Onsager's bound for 15 ions in a round harmonic trap

15 classical point ions move in three dimensions: 3 of kind A (charge q = 1, stiffness s = 1) and 12 of kind B (charge q = 1, stiffness s = 2). A pair at distance r has the energy qq′/r, and the trap gives each particle qsρ²/2, where ρ is its distance from the centre. Enclose the lowest energy E₀.

Bounds are rounded outwards (lower ones down, upper ones up). Percentage gaps come from the printed bounds.

Onsager's idea is to smear each charge over a ball of radius a. By Newton's theorem that can only lower the repulsions, and it adds the self-energy 3q²/(5a). The result is a charged fluid, whose energy is convex in its density, so it can't lie below the fluid's equilibrium.

The fluid. A layer that encloses the charge y balances at ρ³ = y/s, and adds (3/2)(sy²)^(1/3) per unit charge, whose integral is 0.9(sy⁵)^(1/3). Stiffer kinds lie inside, with empty gaps between them.
kind | y | ρ | energy
B | 0 to 12 | 0 to 1.817 | 71.32
A | 12 to 15 | 2.289 to 2.466 | 25.50
The total is 96.82.

Smearing also raises a particle's trap energy by (3/10)qsa². The two costs are least at a³ = q/s, when the ball has the fluid's density, and then total 0.9q²/a. The table uses the unrounded a.
kind | a | cost each | cost in all
A | 1 | 0.9 | 2.70
B | 0.7937 | 1.13393 | 13.61
Subtracting 16.31 gives E₀ ≥ 80.51.

The best of 300 numerical descents gives 80.51 ≤ E₀ ≤ 82.08. Its particles lie at these ρ:
kind | fluid | crystal | 2a | median distance to the nearest particle of any kind
A | 2.29–2.47 | 3 at 2.17–2.18 | 2.00 | 1.58
B | 0.00–1.82 | 1 at 0.01, 11 at 1.29–1.42 | 1.59 | 1.35

Overlapping balls account for 1.5% of the gap (uncertified, from unrounded values): 10 AB pairs within 1.79, the closest at 1.58 (0.1%) and 33 BB pairs within 1.59, the closest at 1.28 (1.4%). The rest is the smeared crystal's energy above the fluid's. Relative to the correlation energy, 14.74, by which the crystal undercuts the 96.82 of the fluid, the gap is 11%. Other shapes, each at its best size, do no better:
smearing | lower bound | gap
hollow spheres | 79.70 | 16%
Gaussian clouds | 79.96 | 14%
balls of one radius, 0.822 | 80.40 | 11%

By the virial theorem the trap holds a third of E₀, so in any ground state its energy is between 26.83 and 27.36.